Ground state of a quantum graph with one independent loop and seven Dirichlet ends

The wires are AB, BC, BD, CF, DE, EG, EH, FI, IJ, IL, JK, KM, LM, CO, DO, FO, JO, KO, LO, MO of length 1. On each, the Hamiltonian is −d²/dx². At an end marked O, ψ = 0. At the vertices A to M, ψ is continuous and its outgoing slopes add up to zero. Bound the lowest level λ₁.

Bounds are rounded outwards (lower ones down, upper ones up), and the tabulated energies are rounded up. Gaps come from the printed bounds.

The total length is 20, and cutting AB, DE, EG or EH would isolate a part from O, so rearrangement onto an interval with one free end gives λ₁ ≥ π²/1600 ≥ 0.00616.

The torsion function w solves −w″ = 1. Its vertex values, named after the vertices, obey Σ(own − neighbour's)/ℓ = Σℓ/2, summed over a vertex's wires, of lengths ℓ:

2A − 2B = 1
−2A + 6B − 2C − 2D = 3
−2B + 6C − 2F = 3
−2B + 6D − 2E = 3
−2D + 6E − 2G − 2H = 3
−2C + 6F − 2I = 3
−2E + 2G = 1
−2E + 2H = 1
−2F + 6I − 2J − 2L = 3
−2I + 6J − 2K = 3
−2J + 6K − 2M = 3
−2I + 6L − 2M = 3
−2K − 2L + 6M = 3

So (A, B, C, D, E, F, G, H, I, J, K, L, M) = (1631, 1468, 898, 1386, 2201, 737, 2364, 2364, 824, 623, 556, 623, 556)/326.

wire | ℓ | w, with x from the first end | maximum | ∫w | ∫w²
AB | 1 | 1631/326 − x²/2 | 5.003 at A | 4.8364 | 23.41
BC | 1 | 734/163 − 407x/326 − x²/2 | 4.503 at B | 3.7122 | 14.04
BD | 1 | 734/163 + 81x/326 − x²/2 | 4.534 at x = 81/326 | 4.4606 | 19.90
CF | 1 | 449/163 + x/163 − x²/2 | 2.755 at x = 1/163 | 2.5910 | 6.74
DE | 1 | 693/163 + 3x − x²/2 | 6.752 at E | 5.5849 | 31.71
EG | 1 | 2201/326 + x − x²/2 | 7.2515 at G | 7.0849 | 50.22
EH | 1 | 2201/326 + x − x²/2 | 7.2515 at H | 7.0849 | 50.22
FI | 1 | 737/326 + 125x/163 − x²/2 | 2.555 at x = 125/163 | 2.4775 | 6.15
IJ | 1 | 412/163 − 19x/163 − x²/2 | 2.528 at I | 2.3027 | 5.34
IL | 1 | 412/163 − 19x/163 − x²/2 | 2.528 at I | 2.3027 | 5.34
JK | 1 | 623/326 + 48x/163 − x²/2 | 1.954 at x = 48/163 | 1.8916 | 3.58
KM | 1 | 278/163 + x/2 − x²/2 | 1.831 at x = 1/2 | 1.7889 | 3.20
LM | 1 | 623/326 + 48x/163 − x²/2 | 1.954 at x = 48/163 | 1.8916 | 3.58
CO | 1 | 449/163 − 735x/326 − x²/2 | 2.755 at C | 1.4606 | 2.77
DO | 1 | 693/163 − 1223x/326 − x²/2 | 4.252 at D | 2.2091 | 6.39
FO | 1 | 737/326 − 287x/163 − x²/2 | 2.261 at F | 1.2137 | 1.90
JO | 1 | 623/326 − 230x/163 − x²/2 | 1.911 at J | 1.0389 | 1.38
KO | 1 | 278/163 − 393x/326 − x²/2 | 1.706 at K | 0.9361 | 1.12
LO | 1 | 623/326 − 230x/163 − x²/2 | 1.911 at L | 1.0389 | 1.38
MO | 1 | 278/163 − 393x/326 − x²/2 | 1.706 at M | 0.9361 | 1.12

For a positive function, the least value of −w″/w is a lower bound (Barta), so λ₁ ≥ 1/max w ≥ 0.1379. As a trial state, w gives λ₁ ≤ ∫w/∫w² ≈ 56.84/239.5, at most 0.2374.

Grounding one more vertex (ψ = 0 there) gives a lowest level of at most λ₂. The new torsion function peaks at 6.070 for A, 5 for B, 19/3 for C, 3 for D, 3.249 for E, 97/14 for F, 141/37 for G, 141/37 for H, 64/9 for I, 7.202 for J, 7.229 for K, 7.202 for L and 7.229 for M. With D grounded it has A = 140/59, B = 221/118, C = 103/59, E = 5/2, F = 110/59, G = 3, H = 3, I = 277/118, J = 217/118, K = 197/118, L = 217/118, M = 197/118 and peaks at G and at H, so Barta gives λ₂ ≥ 0.333.

With more digits, the energy of w is 56.843/239.49 ≈ 0.2374, and its variance is 20/239.49 − 0.2374² ≈ 0.0272. Temple's bound is 0.2374 − 0.0272/(0.333 − 0.2374), which leaves nothing. Each further step solves −v″ = w and replaces w by v. The table gives its energy and variance, and Temple's bound both with λ₂ ≥ 0.333 and with λ₂ ≥ 0.515, which an exact count of levels proves.

step | upper | variance | lower, with 0.333 | with 0.515 | smaller gap/upper | time so far
1 | 0.2374 | 0.0272 | no bound | 0.1394 | 41% | <1 ms
2 | 0.19051 | 0.00241 | 0.1735 | 0.1830 | 3.9% | 3 ms
3 | 0.18448 | 0.000286 | 0.18255 | 0.18361 | 0.47% | 6 ms
4 | 0.183756 | 3.4×10⁻⁵ | 0.18352 | 0.18365 | 0.058% | 9 ms